Si–D stretches of methoxysilane, deuterated, with 2 quanta

In methoxysilane (SMILES CO[SiH3]), take 3 Si–D bonds that share their Si atom (with D in place of H), namely those of the SiD₃ group, and no other motion. With Δrᵢ a bond's extension and Morse parameters a = (1.46, 1.47, 1.47) Å⁻¹, let xᵢ = aᵢΔrᵢ ∈ ℝ, pᵢ = −i∂/∂xᵢ and yᵢ = 1 − exp(−xᵢ). Masses, angles and B3LYP/def2-SVP force constants, rounded, give in cm⁻¹

H = 19.1p₁² + 19.4(p₂² + p₃²) − 0.88(p₁p₂ + p₁p₃) − 0.81p₂p₃ + 34800y₁² + 32500(y₂² + y₃²) + 760(y₁y₂ + y₁y₃) + 900y₂y₃.

With eigenvalues E₀ ≤ E₁ ≤ … counted by multiplicity, enclose the cluster E₄ to E₉, in which the bonds share 2 quanta. All claims are about this model, not about experiment.

Bounds, including derived ones and the highest Ritz value, are rounded outwards (lower ones down, upper ones up), and the fraction paid for each cross term is rounded up. Percentages come from the printed numbers.

Uncoupled, the Morse levels are 1630.558(v + ½) − 19.1(v + ½)² for bond 1 and 1588.081(v + ½) − 19.4(v + ½)² for bonds 2, 3. In products of those states the cluster's diagonal energies are 5536.6 for |200⟩; 5532.2 for |110⟩, |101⟩; 5450.0 for |020⟩, |002⟩; 5489.3 for |011⟩. Moving one quantum gives elements such as ⟨200|H|110⟩ = −12.4, ⟨110|H|101⟩ = −5.4, ⟨110|H|011⟩ = −9.0 and ⟨020|H|011⟩ = −7.5; for harmonic bonds 1 and 2 with a single quantum it would be −0.44·41.80 + 380/41.80 = −9.3, where 41.80 is the geometric mean of √(34800/19.1) and √(32500/19.4). The eigenvalues of this block are the usual local-mode estimate, and are not bounds.

To count levels, pay for each cross term out of its two squares (2|ab| ≤ a² + b²). That leaves (0.954, 0.956, 0.956) of the pᵢ² terms and (0.976, 0.974, 0.974) of the yᵢ² terms, so H is at least a sum of Morse oscillators with levels 1573.386(v + ½) − 18.2214(v + ½)² for bond 1 and 1532.431(v + ½) − 18.5464(v + ½)² for bonds 2, 3. It gives E₄ ≥ 5258.8, which is 183 too low. But it has just 10 states with at most 2 quanta, and the lowest of the others, |003⟩, proves E₁₀ ≥ 6680.

That is 1128 above the highest Ritz value in those 10 products, 5551.55, so Temple's inequality, with that Ritz vector's variance, gives E₉ ≥ 5547.83. For the other levels it would divide by spacings inside the cluster. Lehmann's method needs only the outer gap: if (H − λ)(H − 6680) is negative on a j-dimensional space, then E_(10−j) > λ. The table gives the distance between Lehmann's and Ritz's bounds before rounding (but with their floating-point margins), for three levels and for the widest in the cluster, which is also given relative to the cluster's spread of 108.

quanta in the basis | functions | E₀ | E₄ | E₉ | widest | widest/spread | time
≤ 2 | 10 | 0.026 | 5.4 | 3.7 | 5.7 | 5.3% | 50 ms
≤ 4 | 35 | 0.00010 | 0.45 | 0.22 | 0.45 | 0.42% | 70 ms
≤ 6 | 84 | 6.8×10⁻⁷ | 0.0022 | 0.0019 | 0.0024 | 0.0022% | 100 ms
≤ 8 | 165 | 9.4×10⁻⁸ | 2.4×10⁻⁵ | 2.0×10⁻⁵ | 2.4×10⁻⁵ | 2.2×10⁻⁵% | 400 ms

The best enclosures are 2388.52698 ≤ E₀ ≤ 2388.52699 and the following. The last column is the Ritz state's weight on products with all quanta in one bond, uncertified.

level | enclosure | block's eigenvalue | which is | weight
E₄ | [5442.13534, 5442.13537] | 5444.21 | too high | 0.88
E₅ | [5446.63275, 5446.63279] | 5448.37 | too high | 0.98
E₆ | [5488.07346, 5488.07349] | 5489.59 | too high | 0.12
E₇ | [5515.38395, 5515.38398] | 5517.42 | too high | 0.42
E₈ | [5538.01273, 5538.01276] | 5539.34 | too high | 0.02
E₉ | [5550.19547, 5550.19550] | 5551.40 | too high | 0.58

The same calculation encloses the lower clusters. The lowest 3 levels of a cluster span [55.173, 55.174] with 1 quantum and [45.938, 45.939] with 2. So for these Si–D bonds the span provably shrinks from 1 to 2 quanta.

Gaps and ratios use the printed bounds unless stated. Intermediate decimals and uncertified values are each rounded from full precision.